Heat-bath dynamics of the paths of a 3-state Markov chain

A doubly infinite sequence of the letters a, b, c is a stationary Markov chain, whose transition matrix is [[1,1,2], [3,1,0], [2,2,0]]/4. At rate 1 each site is redrawn given all the others. Bound the generator's gap Δ in equilibrium.

All bounds are rounded outwards (lower ones down, upper ones up). The percentage width comes from the printed bounds.

Minus the generator is H = Σhᵢ, with projectors hᵢ = 1 − (conditional average over site i). In each context, with a dot for that site, the odds of a:b:c are
1:3:4 in a·a
1:1:4 in a·b
1:1:0 in b·a c·b
3:1:0 in b·b
1:3:0 in c·a
Elsewhere its value is forced.
The moves connect all fillings of 2 or more sites, so only constants are invariant.

Path coupling gives Δ ≥ κ if a one-site difference between two copies always heals faster, by κ, than it spreads. The same update rule extends to forbidden configurations, so the copies may pass through those. The difference heals at rate 1, and spreads at the total variation by which it shifts a neighbour's law. When the site beyond is a, b, c, that is:
difference | left | right | worst total
a/b | 5/24, 1/4, 1/4 | 1/2, 2/3, 0 | 11/12
a/c | 7/8, 1/2, 3/4 | 1/2, 2/3, 0 | 37/24
b/c | 5/6, 1/4, 1/2 | 1/4, 1/4, 0 | 13/12
So κ = 1 − 37/24 = −13/24, which fails.

On 2 free sites (in parentheses) between fixed ones, the slowest blocks of H are
a(aa,ab,ac,ba,bb,ca,cb)a: [[42,−9,−12,−9,0,−12,0], [−3,35,−12,0,−4,0,−16], [−3,−9,12,0,0,0,0], [−3,0,0,27,−12,−12,0], [0,−4,0,−12,32,0,−16], [−3,0,0,−9,0,30,−18], [0,−4,0,0,−4,−6,14]]/24, characteristic polynomial x(x − 2)²(192x⁴ − 768x³ + 1061x² − 586x + 105), eigenvalues 0, 0.348, 0.779, 1.22, 1.65, …
a(aa,ab,ac,ba,bb,ca,cb)b: [[41,−4,−16,−9,0,−12,0], [−4,40,−16,0,−4,0,−16], [−4,−4,8,0,0,0,0], [−3,0,0,21,−6,−12,0], [0,−4,0,−18,38,0,−16], [−3,0,0,−9,0,24,−12], [0,−4,0,0,−4,−12,20]]/24, characteristic polynomial x(x − 2)²(288x⁴ − 1152x³ + 1549x² − 794x + 117), eigenvalues 0, 0.243, 0.780, 1.22, 1.76, …
c(aa,ab,ac,ba,bb)b: [[19,−2,−8,−9,0], [−2,16,−8,0,−6], [−2,−2,4,0,0], [−3,0,0,6,−3], [0,−6,0,−9,15]]/12, characteristic polynomial x(x − 1)(x − 2)(48x² − 96x + 25), eigenvalues 0, (12 − √69)/12, 1, (12 + √69)/12, 2

A short certificate, checked exactly, is M = 0.14{h₁,h₂} + 0.48{h₂,h₃} + 0.38{h₃,h₄} + 0.4{h₁,h₃} + 0.6{h₂,h₄} + {h₁,h₄} + ΣᵢΣ_P aᵢ(P) Pᵢ ≥ 0, where h = ΣP, with one projector P for each context:
context | a₁, a₂, a₃, a₄ | 1 − Σa
a·a | 0.05, 0.25, 0.39, 0.2 | 0.11
a·b | 0.06, 0.2, 0.4, 0.23 | 0.11
b·a | −0.02, 0.5, 0.45, −0.04 | 0.11
b·b | 0.3, 0.4, 0.2, −0.01 | 0.11
c·a | 0.05, 0.28, 0.55, 0.01 | 0.11
c·b | 0.1, 0.45, 0.35, −0.01 | 0.11
The anticommutators have total weight 1 at each distance up to 3, as in H², and farther terms commute and have products ≥ 0. So the translates of M add up to at most H² − 0.11H, and Δ ≥ 0.11.

The transfer matrix on a, b, c is [[1,1,2], [3,1,0], [2,2,0]]/4. From (x − 1)(8x² + 4x + 1) = 0 its top eigenvalue is 1, with left vector (6, 4, 3) and right (1, 1, 1). So P(aa) = 3/26, P(ab) = 3/26, P(ac) = 3/13, P(ba) = 3/13, P(bb) = 1/13, P(ca) = 3/26, P(cb) = 3/26.

Upper bounds. A test function Σₓe^(ikx)uₓ gives Δ ≤ f/S, its Dirichlet form over its variance, per site. Below, [w] is 1 where the string w occurs and 0 elsewhere. For u = [a] − [c] at k = π, f sums probability × rate × |change|² over one direction of each move that contributes: (c→a)a 3/26 × 1/8 × 4; (c→a)b 3/26 × 1/6 × 4; (c→b)a 3/26 × 3/8 × 1; (c→b)b 3/26 × 1/6 × 1; a(b→a)a 9/104 × 1/8 × 1; a(b→a)b 3/104 × 1/6 × 1; b(b→a)a 3/52 × 1/2 × 1; b(b→a)b 1/52 × 3/4 × 1; c(b→a)a 9/104 × 1/4 × 1; c(b→a)b 3/104 × 1/2 × 1. S is the Fourier sum of the covariances at all distances. The best few distinct bounds from each length of string, with k the best multiple of π/2 or π/3 for each u:
u | mean | covariance at distance 0, 1, … | k | S | f | Δ ≤
[a] | 6/13 | 42/169, −33/338, 3/169 | π | 6/13 | 107/832 | 107/384
[c] | 3/13 | 30/169, −9/169, 3/676 | π | 18/65 | 5/52 | 25/72
[a] − [b] | 2/13 | 126/169, −30/169, −3/676 | π | 66/65 | 99/208 | 15/32
[a] − [c] | 3/13 | 108/169, −48/169, 21/338 | π | 84/65 | 243/832 | 0.227
[ac] | 3/13 | 30/169, −9/169, 3/676 | π | 18/65 | 5/52 | 25/72
[cb] | 3/26 | 69/676, −9/676, −9/676 | 2π/3 | 285/1924 | 31/416 | 0.504
[aca] | 3/26 | 69/676, −9/676, 21/1352 | π | 9/52 | 3/32 | 13/24
[acb] | 3/26 | 69/676, −9/676, −9/676 | 2π/3 | 285/1924 | 31/416 | 0.504
Optimizing u on 2, 3, 4, 5, 6 sites (4, 10, 24, 58, 140 parameters, 0.1 s) gives Δ ≤ 0.214, 0.1977, 0.19675, 0.19664, 0.19663 at k = 5π/6.

Lower bounds. Let εₘ be the least nonzero level of m consecutive terms with the worst fixed boundary. Terms more than 1 apart commute, so their products are ≥ 0, and ‖h‖ ≤ 1. Squaring the block and adding its translates, as Knabe did, then gives Δ ≥ (mεₘ − 1)/(m − 1). Gosset and Mozgunov's weights j(m + 1 − j) on the terms give (28/27)(ε₆ − 3/28) at m = 6. More flexibly, a semidefinite program makes Σᵢⱼhᵢhⱼ/(m − |i − j|) − γΣhᵢ/m + Y⊗1 − 1⊗Y ≥ 0 on the block, where Y acts on the excited states of m − 1 terms, within each class of strings that they connect. Over all translates Y cancels and only distant products are missing, so H² ≥ γH and Δ ≥ γ.
m | largest matrix | εₘ ≥ | that boundary | Knabe | Gosset–Mozgunov | unknowns in Y | γ | seconds
2 | 7 | 0.2429 | a…b | none | none | 10 | fails (≈ −0.031) | 0.02
3 | 17 | 0.2170 | c…b | none | none | 87 | 0.173 | 0.04
4 | 41 | 0.2006 | c…b | none | 0.000714 | 577 | 0.1920 | 0.2
5 | 99 | 0.2005 | c…b | 0.000625 | 0.0630 | 3532 | 0.19577 | 9
6 | 239 | 0.1992 | c…b | 0.0390 | 0.0954 | – | not run | 0.1

What mattered at m = 4. Each version of that inequality is limited by a worst block state (uncertified), whose products at distance 0, 1, … add up to about the best γ, in units of its energy. With Y = 0 it has 8, 25, 43, 24% of its energy on successive terms, whereas Y forces equal shares.
version | % of its energy in the leading contexts | products by distance | γ
Y = 0 | a·b: 49, a·a: 22, b·a: 9, b·b: 7, the rest: 13 | 1.000, −1.101, 0.065, 0.002 | none
no products beyond distance 1 | a·b: 49, a·a: 29, b·a: 8, b·b: 7, the rest: 7 | 1.0000, −0.9617 | 0.0383
full | a·b: 44, a·a: 30, b·a: 8, b·b: 8, the rest: 10 | 1.000, −0.880, 0.070, 0.003 | 0.1920

So 0.19577 ≤ Δ ≤ 0.19663, a width of 0.44% of the upper bound.